A Delsarte–Yudin test of the harmonic frame {0, 1, 4, 15, 20, 22} modulo 28 as a ground state of 1/(r² + 2) on ℂP⁵

N = 28 pure states of a system with 6 levels act as classical particles. Unit vectors x and y have the distance r = √(1 − |⟨x,y⟩|²). The energy E sums 1/(r² + 2) over all 378 pairs, and E₀ is its minimum. The candidate is the states with amplitudes ω^(ja)/√6, where ω = exp(2πi/28), a runs over 0, 1, 4, 15, 20, 22, and j = 0, …, 27.

Bounds are rounded outwards (lower ones down, upper ones up). Unlike other decimals, differences from a bound (also as percentages) use its printed value.

Among the a, the differences 1, 2, …, 14 modulo 28 occur 1, 1, 1, 1, 1, 1, 2, 1, 1, 1, 1, 1, 1, 2 times. So |Σ ω^(ja)|² = 4, 4, 4, 8, 4, 4, 4, 8, 4, 4, 4, 8, 4, 4 for j = 1, …, 14, and dividing by 36 gives the squared overlaps.

With t = |⟨x,y⟩|², a pair has f(t) = 1/(3 − t). The zonal polynomials of ℂP⁵ are P₁ = (6t − 1)/5, P₂ = (28t² − 14t + 1)/15, P₃ = (120t³ − 108t² + 24t − 1)/35, … Decimals are calculated from unrounded values, and then rounded.
t | partners n | f | P₁ | P₂ | P₃
1/9 | 21 | 9/26 | −1/15 | −17/1215 | 121/8505
2/9 | 6 | 9/25 | 1/15 | −59/1215 | 11/1215
So E/N = ½ Σ n f = 6129/1300. The candidate's structure factors S_k = 1 + Σ n P_k are S₁ = 0, S₂ = 56/135, S₃ = 548/405, so it's a 1-design. Any configuration's S_k are sums of squares, and for h = Σ c_k P_k,
2E/N = 28c₀ − h(1) + Σ n (f − h) + Σ_(k≥1) c_k S_k.
A bound needs h ≤ f and c₁, c₂, … ≥ 0.

Interpolating f at its own 1/9, 1/9, 2/9, 2/9 gives Newton coefficients 9/26, 81/676, 729/16900, 6561/422500, and h = 0.3538655 + (75033/676000) P₁ + 0.02689844 P₂ + (15309/3380000) P₃. It proves E₀/N ≥ 4.70597, and misses the candidate by (c₂S₂ + c₃S₃)/2 ≈ 0.0086.

With S₁ = 0 the 27 partners have the mean t = 11/81, so Jensen's inequality suggests a tangent there. At t = 11/81, f = 81/232 and f′ = 6561/53824, so the tangent is h = 37989/107648 + (10935/107648) P₁. The slack f − h = (6561/53824)(t − 11/81)²/(3 − t) is nonnegative on [0, 1). Hence E₀/N ≥ (28c₀ − h(1))/2 = (28 × 37989/107648 − 12231/26912)/2, and
4.71336 ≤ E₀/N ≤ 4.71462.

These bounds differ by 0.00126, which is 2.0% of the 0.0627 saved over random positions. Of the slack, 21.6% comes from t = 1/9 and 78.4% from t = 2/9. The candidate is not a ground state: numerical descent reaches a verified E/N ≤ 4.71359, which is below the candidate's E/N by 0.00103, or 82% of the gap. So 4.71336 ≤ E₀/N ≤ 4.71359.